Stacking of close-packed layers, with J₁, J₂, J₃, J₄, J₅ and K

An infinite stack of close-packed layers has each layer in position A, B or C, unlike the one below. Let σᵢ = +1 if the step to layer i is A→B, B→C or C→A, and −1 otherwise. The energy is the sum over i of w = −J₁σᵢ₋₁σᵢ − J₂σᵢ₋₂σᵢ − J₃σᵢ₋₃σᵢ − J₄σᵢ₋₄σᵢ − J₅σᵢ₋₅σᵢ − Kσᵢ₋₅σᵢ₋₃σᵢ₋₂σᵢ. Bound the least energy per layer, E₀, over all sequences, for (J₁, J₂, J₃, J₄, J₅, K) = (−3, −3, 3, 1, 1, −2), (−1, 6, 2, −3, −1, −2) and (3, −4, −1, −2, 1, −1).

Call a layer h if its two neighbours have the same position, and c otherwise. Then σ changes sign exactly at the h layers, so the letters fix every term. A sequence is a walk v → v′ on 16 states, the last four symbols, and w(x) is the cost of appending x. For any function u, u(v′) − u(v) telescopes, so E₀ ≥ min [w + u(v′) − u(v)] over all steps. Any cycle's mean cost is an upper bound, and the best u reaches the minimum mean cycle.

For (−3, −3, 3, 1, 1, −2), no step is cheaper than appending h to cchc, so E₀ ≥ −3 − 3 − 3 − 1 − 1 − 2 = −13. Howard's policy iteration chooses one step p from each state, at first the cheapest. It keeps the best cycle, reroutes the states that miss it, and solves u(v) = w − (cycle mean) + u(v′) along p. The next round takes the steps of least w + u(v′). The table gives each round's p, after rerouting, and its u.

v | w(c) | w(h) | p₁ | u₁ | p₂ | u₂ | p₃ | u₃ | p₄ | u₄
cccc | 3 | −3 | h | −6 | h | −16/7 | h | −16/7 | h | −18/7
ccch | 3 | −3 | h | −16/3 | c | −20/7 | c | −20/7 | h | −22/7
cchc | 13 | −13 | h | −10 | h | −66/7 | h | −66/7 | h | −66/7
cchh | −7 | 7 | c | −14/3 | c | 20/7 | c | −26/7 | c | −26/7
chcc | 3 | −3 | h | −8 | h | −2/7 | h | −2/7 | h | −32/7
chch | 3 | −3 | h | 2/3 | h | 0 | h | 0 | h | 0
chhc | 5 | −5 | h | 0 | c | 44/7 | h | −2/7 | h | −2/7
chhh | 1 | −1 | h | −22/3 | h | −36/7 | h | −36/7 | h | −36/7
hccc | 1 | −1 | h | −4 | h | −2/7 | h | −2/7 | h | −4/7
hcch | 5 | −5 | h | −22/3 | c | −6/7 | c | −6/7 | h | −36/7
hchc | 7 | −7 | h | −4 | h | −24/7 | h | −24/7 | h | −24/7
hchh | −1 | 1 | c | 4/3 | h | −4/7 | h | −4/7 | h | −4/7
hhcc | 5 | −5 | h | −10 | h | −16/7 | h | −16/7 | h | −46/7
hhch | 1 | −1 | h | 8/3 | c | 8/7 | c | 8/7 | c | 8/7
hhhc | 11 | −11 | h | −6 | h | −44/7 | h | −44/7 | h | −44/7
hhhh | −5 | 5 | c | −26/3 | c | −54/7 | c | −54/7 | c | −54/7

Gaps are relative to the full range of the energy per layer, from the minimum to the maximum mean cycle, 60/7.
Round 1: repeating (hhc) = 9R gives E₀ ≤ −7/3. The worst step, hchh → chhh, gives E₀ ≥ 1 − 22/3 − 4/3 = −23/3, a gap of 62%.
Round 2: repeating (hhhchch) = 14H gives E₀ ≤ −25/7. The worst step, chhc → hhch, gives E₀ ≥ −5 + 8/7 − 44/7 = −71/7, a gap of 77%.
Round 3: repeating (hhhchch) = 14H gives E₀ ≤ −25/7. The worst step, hcch → cchh, gives E₀ ≥ −5 − 26/7 + 6/7 = −55/7, a gap of 50%.
Round 4: repeating (hhhchch) = 14H gives E₀ ≤ −25/7. Take u = u₄. Then no excess Δ = w + u(v′) − u(v) + 25/7 is negative:

v | u | Δ(c) | Δ(h)
cccc | −18/7 | 46/7 | 0
ccch | −22/7 | 2/7 | 0
cchc | −66/7 | 150/7 | 0
cchh | −26/7 | 0 | 64/7
chcc | −32/7 | 74/7 | 0
chch | 0 | 22/7 | 0
chhc | −2/7 | 16/7 | 0
chhh | −36/7 | 24/7 | 0
hccc | −4/7 | 18/7 | 0
hcch | −36/7 | 30/7 | 0
hchc | −24/7 | 66/7 | 0
hchh | −4/7 | 20/7 | 0
hhcc | −46/7 | 102/7 | 0
hhch | 8/7 | 0 | 6/7
hhhc | −44/7 | 100/7 | 0
hhhh | −54/7 | 0 | 60/7

Δ vanishes along hhhh → hhhc → hhch → hchc → chch → hchh → chhh → hhhh, which repeats (chchhhh), the polytype 14H with layers ABCBABABACABAB, so E₀ = (3J₁ + J₂ − J₃ + J₄ − J₅ + 5K)/7 = −25/7. No other cycle ties. A cheapest fault, …(chchhhh) chhhh (chchhhh)…, pays 6/7 on hhch → hchh. Now vary J₂ alone. As E₀ is concave, certificates at the crossings and limits (not shown) prove the whole table.

a ground state | E₀ | range
(ch) = 4H | 1 + J₂ | J₂ ≤ −11/2
(chchh) = 10H | (3J₂ − 6)/5 | −11/2 ≤ J₂ ≤ −17/4
(chchhhh) = 14H | (J₂ − 22)/7 | −17/4 ≤ J₂ ≤ −5/2
(chhhh) = 15R | (−20 − J₂)/5 | −5/2 ≤ J₂ ≤ 5
(c) = 3C | −J₂ | J₂ ≥ 5

For (−1, 6, 2, −3, −1, −2), no step is cheaper than appending h to chch, so E₀ ≥ −1 − 6 − 2 − 3 − 1 − 2 = −15.

v | w(c) | w(h) | p₁ | u₁ | p₂ | u₂ | p₃ | u₃ | p₄ | u₄
cccc | −1 | 1 | c | 0 | h | 18/5 | h | 18/5 | h | 18/5
ccch | 3 | −3 | c | −18 | h | −8/5 | h | −8/5 | h | −8/5
cchc | −5 | 5 | c | −22 | h | −32/5 | h | −32/5 | c | −44/5
cchh | 7 | −7 | h | −20 | h | −14/5 | h | −14/5 | h | −14/5
chcc | −13 | 13 | c | −18 | c | 4/5 | c | −8 | c | −8
chch | 15 | −15 | h | −36 | h | −78/5 | h | −78/5 | h | −78/5
chhc | −1 | 1 | c | −12 | c | 10 | h | −22/5 | h | −22/5
chhh | 3 | −3 | h | −14 | h | 0 | h | 0 | h | 0
hccc | −7 | 7 | c | −6 | h | 48/5 | c | 4/5 | c | 4/5
hcch | 9 | −9 | c | −12 | h | −38/5 | h | −38/5 | h | −38/5
hchc | −7 | 7 | c | −24 | h | −22/5 | h | −22/5 | c | −54/5
hchh | 9 | −9 | h | −22 | h | −24/5 | h | −24/5 | h | −24/5
hhcc | −7 | 7 | c | −12 | c | 34/5 | h | 18/5 | c | −2
hhch | 9 | −9 | c | −14 | h | −48/5 | h | −48/5 | h | −48/5
hhhc | 1 | −1 | h | −14 | h | −32/5 | h | −32/5 | h | −32/5
hhhh | 1 | −1 | c | −12 | c | −6/5 | c | −6/5 | c | −6/5

Gaps are relative to the full range, 76/5.
Round 1: repeating (c) = 3C gives E₀ ≤ −1. A worst step, cccc → ccch, gives E₀ ≥ 1 − 18 = −17, a gap of 105%.
Round 2: repeating (hchhh) = 15R gives E₀ ≤ −21/5. The worst step, chhc → hhch, gives E₀ ≥ 1 − 48/5 − 10 = −93/5, a gap of 95%.
Round 3: repeating (hchhh) = 15R gives E₀ ≤ −21/5. The worst step, hchc → chcc, gives E₀ ≥ −7 − 8 + 22/5 = −53/5, a gap of 42%.
Round 4: repeating (hchhh) = 15R gives E₀ ≤ −21/5. Take u = u₄. Then no excess Δ = w + u(v′) − u(v) + 21/5 is negative:

v | u | Δ(c) | Δ(h)
cccc | 18/5 | 16/5 | 0
ccch | −8/5 | 0 | 0
cchc | −44/5 | 0 | 12/5
cchh | −14/5 | 48/5 | 0
chcc | −8 | 0 | 88/5
chch | −78/5 | 24 | 0
chhc | −22/5 | 28/5 | 0
chhh | 0 | 4/5 | 0
hccc | 4/5 | 0 | 44/5
hcch | −38/5 | 12 | 0
hchc | −54/5 | 0 | 32/5
hchh | −24/5 | 68/5 | 0
hhcc | −2 | 0 | 28/5
hhch | −48/5 | 12 | 0
hhhc | −32/5 | 48/5 | 0
hhhh | −6/5 | 0 | 16/5

Δ vanishes along ccch → cchc → chcc → hccc → cccc → ccch, which repeats (cccch), the polytype 10H with layers ABCABCBACB, so E₀ = (J₃ + 3J₄ + 5J₅ + 3K − 3J₁ − J₂)/5 = −21/5. The only other such cycle, (chhhh) = 15R, shares no state with it, so there is no residual entropy. Now vary J₂ alone.

a ground state | E₀ | range
(ch) = 4H | 5 + J₂ | J₂ ≤ −16
(chchh) = 10H | (3J₂ − 7)/5 | −16 ≤ J₂ ≤ −6
(chchhh) = 6H | (J₂ − 9)/3 | −6 ≤ J₂ ≤ −3
(chhh) = 8H | −4 | −3 ≤ J₂ ≤ 5
(cccch) = 10H | (−15 − J₂)/5 | 5 ≤ J₂ ≤ 10
(c) = 3C | 5 − J₂ | J₂ ≥ 10

For (3, −4, −1, −2, 1, −1), no step is cheaper than appending c to ccch, so E₀ ≥ −3 − 4 − 1 − 2 + 1 − 1 = −10.

v | w(c) | w(h) | p₁ | u₁ | p₂ | u₂
cccc | 4 | −4 | h | −1/2 | h | 0
ccch | −10 | 10 | c | 0 | c | 0
cchc | 0 | 0 | c | 13/2 | h | 6
cchh | −6 | 6 | c | 4 | c | 4
chcc | 0 | 0 | c | 3 | c | 4
chch | −6 | 6 | c | 0 | c | 2
chhc | 0 | 0 | c | 13/2 | h | 6
chhh | −6 | 6 | c | −3 | c | 0
hccc | 4 | −4 | h | −1/2 | h | 0
hcch | −10 | 10 | c | 0 | c | 0
hchc | −4 | 4 | c | 5/2 | c | 4
hchh | −2 | 2 | c | 8 | h | 6
hhcc | 0 | 0 | c | 3 | c | 4
hhch | −6 | 6 | c | 0 | c | 2
hhhc | 4 | −4 | h | −1/2 | h | 2
hhhh | −10 | 10 | c | −7 | c | −4

Gaps are relative to the full range, 14.
Round 1: repeating (ccch) = 8H gives E₀ ≤ −7/2. The worst step, hchh → chhh, gives E₀ ≥ 2 − 3 − 8 = −9, a gap of 39%.
Round 2: repeating (chccch) = 18R gives E₀ ≤ −4. Take u = u₂. Then no excess Δ = w + u(v′) − u(v) + 4 is negative:

v | u | Δ(c) | Δ(h)
cccc | 0 | 8 | 0
ccch | 0 | 0 | 18
cchc | 6 | 2 | 0
cchh | 4 | 0 | 6
chcc | 4 | 0 | 0
chch | 2 | 0 | 14
chhc | 6 | 2 | 0
chhh | 0 | 0 | 6
hccc | 0 | 8 | 0
hcch | 0 | 0 | 18
hchc | 4 | 0 | 6
hchh | 6 | 2 | 0
hhcc | 4 | 0 | 0
hhch | 2 | 0 | 14
hhhc | 2 | 10 | 0
hhhh | −4 | 0 | 14

Δ vanishes along chch → hchc → chcc → hcch → cchc → chch, which repeats (cchch), the polytype 15R with layers ABCACBCABACABCB, so E₀ = (3J₂ + 3J₃ − J₁ − J₄ − 5J₅ − K)/5 = −4. Other cycles, such as (ccchch) = 18R, have no excess either. In all, 8 steps on 7 states lie on such cycles. The largest eigenvalue of their adjacency matrix is the root 1.1347 of x⁶ − x − 1, whose logarithm, 0.126, is the residual entropy per layer. Now vary K alone.

a ground state | E₀ | range
(cccchchhhhch) = 36R | (3K − 2)/3 | K ≤ −31/6
(cccchch) = 7H | (5K − 15)/7 | −31/6 ≤ K ≤ −4
(ccchch) = 18R | (K − 11)/3 | −4 ≤ K ≤ −1
(cchch) = 15R | (−21 − K)/5 | −1 ≤ K ≤ −1/6
(cch) = 6H | (−13 − 3K)/3 | K ≥ −1/6